Boundary terms in a cluster bound for the t–J–V model on the zigzag ladder at n = 1/3

Spin-½ electrons move on an infinite one-dimensional lattice, and the operators c are projected so that no site is doubly occupied. The bonds are of two types:
  α (first neighbours): j–(j+1), with t = −1, V = 0.5, J = 0.4
  β (second neighbours): j–(j+2), with t = −0.3, V = 0.15, J = 0.04
Each site has four bonds.

  H = Σ_bonds [−t T_ij + V n_i n_j + J(S_i·S_j − (1/4) n_i n_j)],

with T_ij = Σ_σ (c†_iσ c_jσ + h.c.), n_i = n_i↑ + n_i↓ and S_i the spin at i. There are n = 1/3 electrons per site, and e is the ground-state energy per site.

Take 5 consecutive sites, numbered 1 to 5. Which equalities between the means of equivalent operators raise its lower bound on e most, starting from equal weights?

Bounds are rounded outwards (lower ones down, upper ones up). Gaps and percentages come from the printed numbers.

Averaging a ground state over the lattice's symmetries keeps its energy and gives equivalent terms equal means. So if a cluster operator h has the same total coefficient, for each type of term, as one cell of H − μ Σ n_i, then e − (1/3)μ = ⟨h⟩, which is at least the lowest level λ of h over all sectors of particle number and Sᶻ. Each bound has its own best μ, and a cluster's means refer to a mixture of the lowest states of h with the right density. The cluster has the bonds α 12 23 34 45, β 13 24 35. Equal weights give
  h = 0.25(T_12 + T_23 + T_34 + T_45) + 0.1(T_13 + T_24 + T_35) + 0.1(S_1·S_2 + S_2·S_3 + S_3·S_4 + S_4·S_5) + 0.1(n_1 n_2 + n_2 n_3 + n_3 n_4 + n_4 n_5) + (1/75)(S_1·S_3 + S_2·S_4 + S_3·S_5) + (7/150)(n_1 n_3 + n_2 n_4 + n_3 n_5) − μ[0.2(n_1 + n_2 + n_3 + n_4 + n_5)],
and e ≥ −0.4912 at μ ≈ −1.27. The largest sector has 30 states. Some of the means that should agree are (uncertified)
  n_1 n_2 0.004, n_2 n_3 0.054;
  T_13 0.293, T_24 0.141;
  S_1·S_3 0.012, S_2·S_4 0.050;
  n_1 n_3 0.046, n_2 n_4 0.200;
  n_1 0.213, n_2 0.448, n_3 0.346.

Upper bounds come from trial states. Uncorrelated sites, filled at random, have energy 0.06. A Fermi sea with one fixed spin direction on each site (a net spin of 0.17 per site) gives e ≤ −0.4372. A matrix-product state of bond dimension 16 gives e ≤ −0.4402, with Sᶻ = 1/6 per cell. A gap is the distance from a lower bound to −0.4402, relative to the energy 0.06 + 0.4402 = 0.5002 gained over the uncorrelated sites.

If operators F and G are equivalent in the lattice, a multiple of F − G may be added to h, and the best one forces ⟨F⟩ = ⟨G⟩. Below, operators are averaged over the permutations generated by (1 5)(2 4). For the five types of operator whose means disagree most, among simple ones on up to three orbitals, imposing just the most violated relation gives
  n_2 − n_1, with mean 0.235: e ≥ −0.4720;
  n_1 T_23 − n_2 T_34, with mean 0.180: e ≥ −0.4582;
  n_2 n_4 − n_1 n_3, with mean 0.154: e ≥ −0.4711;
  n_1 T_34 − n_2 T_45, with mean 0.152: e ≥ −0.4711;
  T_13 − T_24, with mean 0.152: e ≥ −0.4861.
Each step below makes such trials and keeps the best, reoptimizing all coefficients.
step | F | G | ⟨F⟩, ⟨G⟩ before | both after | lower bound | its rise as a share of the starting gap
1 | n_1 T_23 | n_2 T_34 | −0.027, −0.207 | −0.099 | −0.4582 | 65%
2 | T_24 | T_13 | 0.348, 0.258 | 0.256 | −0.4566 | 3.1%
3 | n_2 | n_1 | 0.357, 0.307 | 0.335 | −0.4540 | 5.1%
4 | n_1 T_34 | n_2 T_45 | −0.202, −0.219 | −0.207 | −0.4537 | 0.6%
5 | n_3 | n_1 | 0.349, 0.330 | 0.333 | −0.4535 | 0.4%

Steps 1 and 4 bring in operators that h did not contain. Rounded to three decimals, the final certificate, at μ = −1.156, adds to h
  0.228(n_1 T_23 − n_2 T_34) − 0.014(T_24 − T_13) + 0.098(n_2 − n_1) + 0.064(n_1 T_34 − n_2 T_45) + 0.017(n_3 − n_1).
With 0, 1, 2, … electrons the lowest levels are about 0.00, −0.068, −0.068, −0.023, 0.62, 1.51. The proved minimum gives e ≥ −0.0683 − 1.156 × 1/3 ≥ −0.4537. A separate certificate, not shown, has less rounded coefficients, and its own minimum over all particle numbers gives −0.4535.

Optimizing the weights of H's terms imposes 8 relations and gives −0.4535. Whole families, with S_ij = ½ c†_i σ c_j + h.c. (σ being the Pauli matrices), add next to nothing to that. The trials were of n_k T_ij, S_k·S_ij, n_k n_i n_j and n_k S_i·S_j, alone and in combination.

The gap 0.0133 of the best bound splits among the terms of H by the difference of their uncertified means:
term | coefficient per site | mean in the bound | in the best trial state | part of the gap
T_ij on α bonds | 1 | −0.57271 | −0.54588 | 0.02683
S_i·S_j on α bonds | 0.4 | 0.00464 | 0.00629 | 0.00066
n_i n_j on α bonds | 0.4 | 0.01857 | 0.02515 | 0.00263
T_ij on β bonds | 0.3 | 0.32530 | 0.26572 | −0.01787
S_i·S_j on β bonds | 0.04 | 0.02063 | 0.02225 | 0.00006
n_i n_j on β bonds | 0.14 | 0.08250 | 0.08900 | 0.00091
These approximate parts add up to 0.01322.

Result: −0.4535 ≤ e ≤ −0.4402, a gap of 2.7%. The lower bound comes from the separate certificate for step 5.